# What squares of pair operators can't prove: 8 electrons in 6 orbitals of formic anhydride

Formic anhydride (C₂H₂O₃, SMILES O=COC=O, with its heavy atoms numbered from the left). It lies in the xy plane. Bond lengths in Å: O3–C4 1.36; C4–H7 1.10. We keep 8 electrons in 6 localized RHF/6-31G orbitals, and freeze the other 30. Filled in the mean field: 1 = σ(C4–H7), 2 = p(O5), 3 = σ(O3–C4), 4 = pz(O3). Empty: 5 = σ*(O3–C4), 6 = σ*(C4–H7). Only the repulsion integrals that round to at least 10 millihartree in size are kept, and the mean field of the others is included in h.

H = Σ h_pq E_pq + ½ Σ (pq|rs) (E_pq E_rs − δ_qr E_ps), where E_pq = a†_p↑ a_q↑ + a†_p↓ a_q↓. It is defined by these rounded integrals, in millihartree, with h_pq = h_qp and (pq|rs) = (qp|rs) = (rs|pq). Any others are zero.
h11 = −3506, h22 = −2994, h33 = −4560, h44 = −3598, h55 = −3279, h66 = −2546, h12 = −100, h13 = −161, h15 = 103, h16 = −400, h23 = 51, h25 = −177, h26 = −12, h35 = −136, h36 = 46, h56 = 73
(11|11) = 707, (11|22) = 311, (11|33) = 403, (11|44) = 295, (11|55) = 446, (11|66) = 644, (22|22) = 740, (22|33) = 301, (22|44) = 240, (22|55) = 364, (22|66) = 321, (33|33) = 840, (33|44) = 630, (33|55) = 701, (33|66) = 396, (44|44) = 699, (44|55) = 532, (44|66) = 289, (55|55) = 668, (55|66) = 439, (66|66) = 639
(13|13) = 11, (15|15) = 25, (16|16) = 158, (25|25) = 39, (26|26) = 20, (34|34) = 61, (35|35) = 174, (36|36) = 14, (45|45) = 23, (56|56) = 27
(11|16) = 23, (11|23) = −13, (11|25) = 32, (11|26) = 40, (11|35) = −77, (11|36) = 32, (11|56) = −13, (22|12) = 21, (22|15) = 17, (22|16) = 53, (22|25) = −98, (22|26) = −70, (22|35) = −50, (22|36) = −15, (22|56) = 49, (33|13) = 22, (33|15) = −42, (33|16) = 91, (33|23) = 14, (33|25) = 70, (33|26) = 11, (33|35) = 102, (33|36) = −21, (33|56) = −31, (44|15) = −31, (44|16) = 45, (44|23) = 23, (44|25) = 50, (44|35) = 150, (44|36) = −21, (44|56) = −28, (55|13) = 17, (55|15) = −25, (55|16) = 111, (55|25) = 52, (55|35) = 22, (55|36) = −15, (55|56) = −10, (66|23) = −13, (66|25) = 26, (66|26) = 39, (66|35) = −76, (66|36) = 28
(12|16) = 19, (13|15) = −14, (13|16) = 16, (13|35) = −10, (13|56) = −11, (15|56) = 20, (16|25) = 12, (16|26) = −10, (16|35) = −35, (16|56) = 10, (23|35) = 28, (25|26) = 23, (34|45) = 26, (35|36) = −15, (35|56) = −19, (36|56) = −13

Proved bounds are rounded outwards, and gaps and percentages come from the printed numbers. Means, estimates and other approximate numbers below are rounded one at a time, so a list of them can miss its exact total in the last digit, and one that shows as zero may just be small.

A lower bound L on the lowest energy E of 8 electrons is proved by writing H − L as a sum of squares |A|² = A†A, plus terms that vanish for 8 electrons. Suppose that each A is a linear combination of annihilators and products of two annihilators, or is the adjoint of one. These are the D and Q conditions on the two-electron density matrix. How high can L be? It can't exceed the mean of H under any linear rule for taking means that gives 1 the mean 1, those vanishing terms the mean 0, and each such square a nonnegative mean, even if no state has those means. The aim is to build such a rule by hand, with as low an energy as possible, and then to find a square of another type that rules it out.

## How pairs couple

The mean-field determinant Φ = |222200⟩ has the energy −2·3506 − 2·2994 − 2·4560 − 2·3598 + 707 + 740 + 840 + 699 + 4·311 + 4·403 + 4·295 + 4·301 + 4·240 + 4·630 − 2·11 − 2·61 = −17754. Let P_pp = a_p↓ a_p↑ and P_pq = a_q↓ a_p↑ + a_p↓ a_q↑ remove singlet pairs, and let R_pq = (√2 a_q↑ a_p↑, a_q↓ a_p↑ + a_q↑ a_p↓, √2 a_q↓ a_p↓) remove a triplet pair. Write P12 for P_pq with p = 1 and q = 2, and so on. Each of these operators with p ≠ q is √2 times a normalized one.

H moves a normalized pair from the filled orbitals i, j to the empty orbitals a, b with the amplitude (ia|jb) + (ib|ja) for a singlet and (ia|jb) − (ib|ja) for a triplet, except that each doubly occupied orbital brings a factor 1/√2. Where that factor occurs once, we use 0.7, which keeps the numbers rational and just shrinks that excitation by 1%.

| singlet from | to 55 | to 56 | to 66 |
| --- | --- | --- | --- |
| 11 | 25 | 0 | 158 |
| 12 | 0 | 12 | −14 |
| 13 | 0 | −35 | 0 |
| 14 | 0 | 0 | 0 |
| 22 | 39 | 32.2 | 20 |
| 23 | 0 | 0 | 0 |
| 24 | 0 | 0 | 0 |
| 33 | 174 | −21 | 14 |
| 34 | 0 | 0 | 0 |
| 44 | 23 | 0 | 0 |

| triplet from | to 56 |
| --- | --- |
| 12 | −12 |
| 13 | 35 |
| 14 | 0 |
| 23 | 0 |
| 24 | 0 |
| 34 | 0 |

## A density matrix that no state has

In a real state, each excitation with the amplitude t has to be paid for with a probability t² of being excited. But pair operators can't tell whether several excitations share the same probability. Choose some filled orbitals and as many empty ones, and let Ω be Φ with all the electrons of the first moved into the second. Match the pairs in the first set one-to-one with those in the second, singlets with singlets and triplets with triplets, and let χ be the sum of those pair excitations of Φ, each with the sign that lowers the energy. Then take means with
ρ = (|Φ⟩⟨Φ| + t |χ⟩⟨Φ| + t |Φ⟩⟨χ| + t² |Ω⟩⟨Ω|)/(1 + t²).
With two or more orbitals in each set, this isn't a positive operator. But if A removes two electrons, with the vectors of coefficients x on the chosen filled pairs and y on the chosen empty ones, then |AΦ| ≥ |x|, |AΩ| ≥ |y| and |⟨Aχ|AΦ⟩| ≤ |x||y|. So the mean of |A|² is at least (|x| − t|y|)²/(1 + t²) ≥ 0. The same holds if A adds two, with x and y exchanged, and operators that add or remove one electron don't see χ at all. With v = −⟨χ|H|Φ⟩, which is the sum of the sizes of the matched amplitudes with each triplet counted three times, and Δ for the energy of Ω above Φ, the mean of H lies (2tv − t²Δ)/(1 + t²) below that in Φ. The best t makes this √(Δ²/4 + v²) − Δ/2. Of the choices that empty just one orbital, the table has only the main ones.

| emptied | filled | v for the best matching | Δ | lowering |
| --- | --- | --- | --- | --- |
| 1 | 6 | 158 | 1794 | 13.8 |
| 3 | 5 | 174 | 2392 | 12.6 |
| 12 | 56 | 158 + 12 + 39 + 3·12 = 245 | 3984 | 15.0 |
| 13 | 56 | 158 + 35 + 174 + 3·35 = 472 | 4188 | 52.5 |
| 14 | 56 | 158 + 23 = 181 | 3423 | 9.5 |
| 23 | 56 | 32.2 + 174 = 206.2 | 4723 | 9.0 |
| 24 | 56 | 32.2 + 23 = 55.2 | 4124 | 0.7 |
| 34 | 56 | 174 | 5420 | 5.6 |

The best choice has Ω = |020222⟩ and
χ = (−P66†P11 + 0.5 P56†P13 − P55†P33 − 0.5 R56†·R13) Φ.
The best t is the unrounded lowering divided by v, so take t = 0.11. The mean of H is then −17754 − 53.1652/1.0121 ≤ −17806.5, and no proof from these squares can give a higher L.

For comparison, diagonalizing gives E ≈ −17785.0, and solving the semidefinite program shows that the best such proof gives L ≈ −17819.6 (both computed, not proved). So the true correlation energy is about 31.0, these squares allow 65.6, and ρ accounts for 62% of the difference.

## Looking for a square that it makes negative

The flaw in ρ is that one rare event, Ω, supports many excitations at once. An operator that undoes one electron's excitation can see that, because it meets every pair excitation that this electron is part of. So try squares of A + Σ c B, where A is E_ia, or the spin vector S_ia = ½ a_i† σ a_a with σ the Pauli matrices, and each B is an excitation E_bj or S_bj. Here i and j are among the orbitals that Ω empties, and a and b among those that it fills. Leaving out the factor 1/(1 + t²), the mean of |E_ia|² is 2t², from Ω, that of |E_bj|² is 2, from Φ, and that of E_ia†E_bj is t m, where m = ⟨χ|E_ai E_bj|Φ⟩. Different B have no cross terms. The best coefficients are therefore c = −t m/2, and leave (2 − Σ m²/2) t². For spin vectors, with m = ⟨χ|S_ai·S_bj|Φ⟩, each 2 becomes 1.5.

| A | m | lowest mean, divided by t² |
| --- | --- | --- |
| E16 | −2 with E61, 4 with E53 | −8.00 |
| E35 | 4 with E61, −2 with E53 | −8.00 |

The lowest mean is exactly zero for the other choices of A, which are E15, E36, S15, S16, S35 and S36.

So ρ fails the G condition. Take the square |E16 + 0.11 E61 − 0.22 E53|². Its values in Φ, between Φ and χ, and in Ω are 0.121, −1.1 and 2, so its mean is
(0.121 − 2.2 t + 2 t²)/(1 + t²) ≈ −0.096.
A square can't have a negative mean in any state, so no state, pure or mixed, has the one- and two-electron density matrices of ρ.

## What such squares add to the proof

A square can raise L only if it is negative under every rule that reaches L, and it stays useful in a tight proof only if it is nearly zero in the true ground state. These can pull apart, so beside each of the most negative ones, up to five in all, try the same operators with the coefficients that make it smallest in the ground state. The last column is the rise in the best L when that one square is allowed too (computed, not proved).

| operator to square | mean with ρ | mean in the ground state | rise in L |
| --- | --- | --- | --- |
| E16 + 0.11 E61 − 0.22 E53 | −0.096 | 0.078 | 1.4 |
| E16 + 0.09 E61 − 0.02 E53 | −0.016 | 0.001 | 10.2 |
| E35 − 0.22 E61 + 0.11 E53 | −0.096 | 0.079 | 1.3 |
| E35 − 0.02 E61 + 0.07 E53 | −0.013 | 0.000 | 8.7 |

## Result

It is proved that squares of pair operators alone can't give a bound above −17806.5 for this Hamiltonian, which is about 22 millihartree below the computed E. With all the squares in the last table they would give about −17801.6, and with every square of a one-electron operator (the full G condition) about −17785.7.

# The same method for 8 electrons in 6 orbitals of formic anhydride with its O3–C4 bond stretched to 1.75 Å

Formic anhydride (C₂H₂O₃, SMILES O=COC=O, with its heavy atoms numbered from the left), with its O3–C4 bond stretched from 1.36 to 1.75 Å. It lies in the xy plane. Bond lengths in Å: C4–H7 1.10. We keep 8 electrons in 6 localized RHF/6-31G orbitals, and freeze the other 30. Filled in the mean field: 1 = σ(C4–H7), 2 = p(O5), 3 = σ(O3–C4), 4 = pz(O3). Empty: 5 = σ*(O3–C4), 6 = σ*(C4–H7). Only the repulsion integrals that round to at least 20 millihartree in size are kept, and the mean field of the others is included in h.

H = Σ h_pq E_pq + ½ Σ (pq|rs) (E_pq E_rs − δ_qr E_ps), where E_pq = a†_p↑ a_q↑ + a†_p↓ a_q↓. It is defined by these rounded integrals, in millihartree, with h_pq = h_qp and (pq|rs) = (qp|rs) = (rs|pq). Any others are zero.
h11 = −3377, h22 = −2935, h33 = −3928, h44 = −3316, h55 = −3157, h66 = −2396, h12 = −66, h13 = −120, h15 = 122, h16 = −327, h23 = 87, h25 = −207, h26 = −14, h35 = −119, h36 = 59, h56 = 147
(11|11) = 706, (11|22) = 317, (11|33) = 343, (11|44) = 251, (11|55) = 434, (11|66) = 642, (22|22) = 716, (22|33) = 277, (22|44) = 212, (22|55) = 394, (22|66) = 312, (33|33) = 721, (33|44) = 593, (33|55) = 555, (33|66) = 328, (44|44) = 701, (44|55) = 437, (44|66) = 243, (55|55) = 575, (55|66) = 411, (66|66) = 642
(15|15) = 30, (16|16) = 156, (25|25) = 71, (34|34) = 53, (35|35) = 147, (56|56) = 27
(11|16) = 32, (11|23) = −25, (11|25) = 49, (11|26) = 29, (11|35) = −84, (11|36) = 36, (22|16) = 53, (22|25) = −125, (22|26) = −44, (22|35) = −63, (22|56) = 49, (33|13) = 29, (33|15) = −36, (33|16) = 63, (33|25) = 76, (33|35) = 119, (33|36) = −37, (33|56) = −39, (44|15) = −25, (44|16) = 31, (44|23) = 27, (44|25) = 57, (44|35) = 158, (44|36) = −36, (44|56) = −39, (55|13) = 24, (55|15) = −22, (55|16) = 103, (55|25) = 52, (66|23) = −21, (66|25) = 41, (66|26) = 31, (66|35) = −74, (66|36) = 38
(13|16) = 22, (15|56) = 21, (16|35) = −33, (23|35) = 33, (25|26) = 22, (34|45) = 22, (35|36) = −23, (35|56) = −24

A lower bound L on the lowest energy E of 8 electrons is proved by writing H − L as a sum of squares |A|² = A†A, plus terms that vanish for 8 electrons. Suppose that each A is a linear combination of annihilators and products of two annihilators, or is the adjoint of one.

## How pairs couple

The mean-field determinant Φ = |222200⟩ has the energy −2·3377 − 2·2935 − 2·3928 − 2·3316 + 706 + 716 + 721 + 701 + 4·317 + 4·343 + 4·251 + 4·277 + 4·212 + 4·593 − 2·53 = −16402.

| singlet from | to 55 | to 56 | to 66 |
| --- | --- | --- | --- |
| 11 | 30 | 0 | 156 |
| 12 | 0 | 0 | 0 |
| 13 | 0 | −33 | 0 |
| 14 | 0 | 0 | 0 |
| 22 | 71 | 30.8 | 0 |
| 23 | 0 | 0 | 0 |
| 24 | 0 | 0 | 0 |
| 33 | 147 | −32.2 | 0 |
| 34 | 0 | 0 | 0 |
| 44 | 0 | 0 | 0 |

| triplet from | to 56 |
| --- | --- |
| 12 | 0 |
| 13 | 33 |
| 14 | 0 |
| 23 | 0 |
| 24 | 0 |
| 34 | 0 |

## A density matrix that no state has

Of the choices that empty just one orbital, the table has only the main ones.

| emptied | filled | v for the best matching | Δ | lowering |
| --- | --- | --- | --- | --- |
| 1 | 6 | 156 | 1786 | 13.5 |
| 3 | 5 | 147 | 1508 | 14.2 |
| 12 | 56 | 156 + 71 = 227 | 3261 | 15.7 |
| 13 | 56 | 156 + 33 + 147 + 3·33 = 435 | 3268 | 56.9 |
| 14 | 56 | 156 | 2842 | 8.5 |
| 23 | 56 | 30.8 + 147 = 177.8 | 3780 | 8.3 |
| 24 | 56 | 71 | 3462 | 1.5 |
| 34 | 56 | 147 | 4783 | 4.5 |

The best choice has Ω = |020222⟩ and
χ = (−P66†P11 + 0.5 P56†P13 − P55†P33 − 0.5 R56†·R13) Φ.
The best t is the unrounded lowering divided by v, so take t = 0.13. The mean of H is then −16402 − 57.8708/1.0169 ≤ −16458.9, and no proof from these squares can give a higher L.

For comparison, diagonalizing gives E ≈ −16438.1, and solving the semidefinite program shows that the best such proof gives L ≈ −16474.2 (both computed, not proved). So the true correlation energy is about 36.1, these squares allow 72.2, and ρ accounts for 58% of the difference.

## Looking for a square that it makes negative

| A | m | lowest mean, divided by t² |
| --- | --- | --- |
| E16 | −2 with E61, 4 with E53 | −8.00 |
| E35 | 4 with E61, −2 with E53 | −8.00 |

The lowest mean is exactly zero for the other choices of A, which are E15, E36, S15, S16, S35 and S36.

So ρ fails the G condition. Take the square |E16 + 0.13 E61 − 0.26 E53|². Its values in Φ, between Φ and χ, and in Ω are 0.169, −1.3 and 2, so its mean is
(0.169 − 2.6 t + 2 t²)/(1 + t²) ≈ −0.13.
A square can't have a negative mean in any state, so no state, pure or mixed, has the one- and two-electron density matrices of ρ.

## What such squares add to the proof

The last column is the rise in the best L when that one square is allowed too (computed, not proved).

| operator to square | mean with ρ | mean in the ground state | rise in L |
| --- | --- | --- | --- |
| E16 + 0.13 E61 − 0.26 E53 | −0.133 | 0.111 | 2.7 |
| E16 + 0.09 E61 − 0.03 E53 | −0.026 | 0.000 | 11.9 |
| E35 − 0.26 E61 + 0.13 E53 | −0.133 | 0.111 | 2.1 |
| E35 − 0.03 E61 + 0.1 E53 | −0.027 | 0.003 | 5.9 |

## Result

It is proved that squares of pair operators alone can't give a bound above −16458.9 for this Hamiltonian, which is about 21 millihartree below the computed E. With all the squares in the last table they would give about −16456.7, and with every square of a one-electron operator (the full G condition) about −16439.5.

# The same method for 8 electrons in 6 orbitals of formic anhydride with its O3–C4 bond stretched to 2.85 Å

Formic anhydride (C₂H₂O₃, SMILES O=COC=O, with its heavy atoms numbered from the left), with its O3–C4 bond stretched from 1.36 to 2.85 Å. It lies in the xy plane. Bond lengths in Å: C4–O5 1.18; C4–H7 1.10. We keep 8 electrons in 6 localized RHF/6-31G orbitals, and freeze the other 30. Filled in the mean field: 1 = σ(C4–H7), 2 = π(C4–O5), 3 = σ(O3–C4), 4 = pz(O3). Empty: 5 = σ*(O3–C4–O5), 6 = σ*(C4–H7). Only the repulsion integrals that round to at least 20 millihartree in size are kept, and the mean field of the others is included in h.

H = Σ h_pq E_pq + ½ Σ (pq|rs) (E_pq E_rs − δ_qr E_ps), where E_pq = a†_p↑ a_q↑ + a†_p↓ a_q↓. It is defined by these rounded integrals, in millihartree, with h_pq = h_qp and (pq|rs) = (qp|rs) = (rs|pq). Any others are zero.
h11 = −3128, h22 = −2772, h33 = −3025, h44 = −2883, h55 = −2632, h66 = −2144, h12 = −43, h13 = 23, h15 = −21, h16 = −210, h23 = 90, h25 = −160, h35 = −105, h36 = 91, h56 = 139
(11|11) = 694, (11|22) = 345, (11|33) = 231, (11|44) = 171, (11|55) = 446, (11|66) = 626, (22|22) = 638, (22|33) = 207, (22|44) = 156, (22|55) = 468, (22|66) = 316, (33|33) = 606, (33|44) = 567, (33|55) = 312, (33|66) = 221, (44|44) = 686, (44|55) = 252, (44|66) = 168, (55|55) = 497, (55|66) = 394, (66|66) = 644
(15|15) = 46, (16|16) = 150, (25|25) = 128, (34|34) = 33, (35|35) = 90, (56|56) = 25
(11|13) = −24, (11|15) = 21, (11|16) = 42, (11|23) = −39, (11|25) = 80, (11|35) = −89, (11|36) = 47, (11|56) = 22, (22|16) = 60, (22|25) = −124, (22|35) = −87, (22|56) = 34, (33|16) = 24, (33|25) = 47, (33|35) = 131, (33|36) = −53, (33|56) = −31, (44|23) = 23, (44|25) = 37, (44|35) = 146, (44|36) = −55, (44|56) = −31, (55|16) = 96, (55|23) = −21, (55|25) = 21, (55|35) = −66, (66|13) = −32, (66|16) = −37, (66|23) = −31, (66|25) = 64, (66|35) = −71, (66|36) = 54, (66|56) = 22
(12|15) = 22, (13|16) = 22, (15|56) = 28, (16|25) = 28, (16|35) = −27, (23|25) = −33, (23|35) = 21, (35|36) = −27

A lower bound L on the lowest energy E of 8 electrons is proved by writing H − L as a sum of squares |A|² = A†A, plus terms that vanish for 8 electrons. Suppose that each A is a linear combination of annihilators and products of two annihilators, or is the adjoint of one.

## How pairs couple

The mean-field determinant Φ = |222200⟩ has the energy −2·3128 − 2·2772 − 2·3025 − 2·2883 + 694 + 638 + 606 + 686 + 4·345 + 4·231 + 4·171 + 4·207 + 4·156 + 4·567 − 2·33 = −14350.

| singlet from | to 55 | to 56 | to 66 |
| --- | --- | --- | --- |
| 11 | 46 | 0 | 150 |
| 12 | 0 | 28 | 0 |
| 13 | 0 | −27 | 0 |
| 14 | 0 | 0 | 0 |
| 22 | 128 | 0 | 0 |
| 23 | 0 | 0 | 0 |
| 24 | 0 | 0 | 0 |
| 33 | 90 | −37.8 | 0 |
| 34 | 0 | 0 | 0 |
| 44 | 0 | 0 | 0 |

| triplet from | to 56 |
| --- | --- |
| 12 | −28 |
| 13 | 27 |
| 14 | 0 |
| 23 | 0 |
| 24 | 0 |
| 34 | 0 |

## A density matrix that no state has

Of the choices that empty just one orbital, the table has only the main ones.

| emptied | filled | v for the best matching | Δ | lowering |
| --- | --- | --- | --- | --- |
| 1 | 6 | 150 | 1750 | 12.8 |
| 2 | 5 | 128 | 1075 | 15.0 |
| 3 | 5 | 90 | 1039 | 7.7 |
| 12 | 56 | 150 + 28 + 128 + 3·28 = 390 | 2775 | 53.8 |
| 13 | 56 | 150 + 27 + 90 + 3·27 = 348 | 2663 | 44.7 |
| 14 | 56 | 150 | 2775 | 8.1 |
| 23 | 56 | 128 + 37.8 = 165.8 | 3083 | 8.9 |
| 24 | 56 | 128 | 3231 | 5.1 |
| 34 | 56 | 90 | 5153 | 1.6 |

The best choice has Ω = |002222⟩ and
χ = (−P66†P11 − 0.5 P56†P12 − P55†P22 + 0.5 R56†·R12) Φ.
The best t is the unrounded lowering divided by v, so take t = 0.14. The mean of H is then −14350 − 54.81/1.0196 ≤ −14403.7, and no proof from these squares can give a higher L.

For comparison, diagonalizing gives E ≈ −14396.5, and solving the semidefinite program shows that the best such proof gives L ≈ −14441.9 (both computed, not proved). So the true correlation energy is about 46.5, these squares allow 91.9, and ρ accounts for 16% of the difference.

## Looking for a square that it makes negative

| A | m | lowest mean, divided by t² |
| --- | --- | --- |
| E16 | −2 with E61, −4 with E52 | −8.00 |
| E25 | −4 with E61, −2 with E52 | −8.00 |

The lowest mean is exactly zero for the other choices of A, which are E15, E26, S15, S16, S25 and S26.

So ρ fails the G condition. Take the square |E16 + 0.14 E61 + 0.28 E52|². Its values in Φ, between Φ and χ, and in Ω are 0.196, −1.4 and 2, so its mean is
(0.196 − 2.8 t + 2 t²)/(1 + t²) ≈ −0.15.
A square can't have a negative mean in any state, so no state, pure or mixed, has the one- and two-electron density matrices of ρ.

## What such squares add to the proof

The last column is the rise in the best L when that one square is allowed too (computed, not proved).

| operator to square | mean with ρ | mean in the ground state | rise in L |
| --- | --- | --- | --- |
| E16 + 0.14 E61 + 0.28 E52 | −0.154 | 0.130 | 0.3 |
| E16 + 0.08 E61 + 0.03 E52 | −0.024 | 0.004 | 0.3 |
| E25 + 0.28 E61 + 0.14 E52 | −0.154 | 0.128 | 0.8 |
| E25 + 0.03 E61 + 0.12 E52 | −0.030 | 0.003 | 4.4 |

## Result

It is proved that squares of pair operators alone can't give a bound above −14403.7 for this Hamiltonian, which is about 7.2 millihartree below the computed E. With all the squares in the last table they would give about −14437.1, and with every square of a one-electron operator (the full G condition) about −14399.5.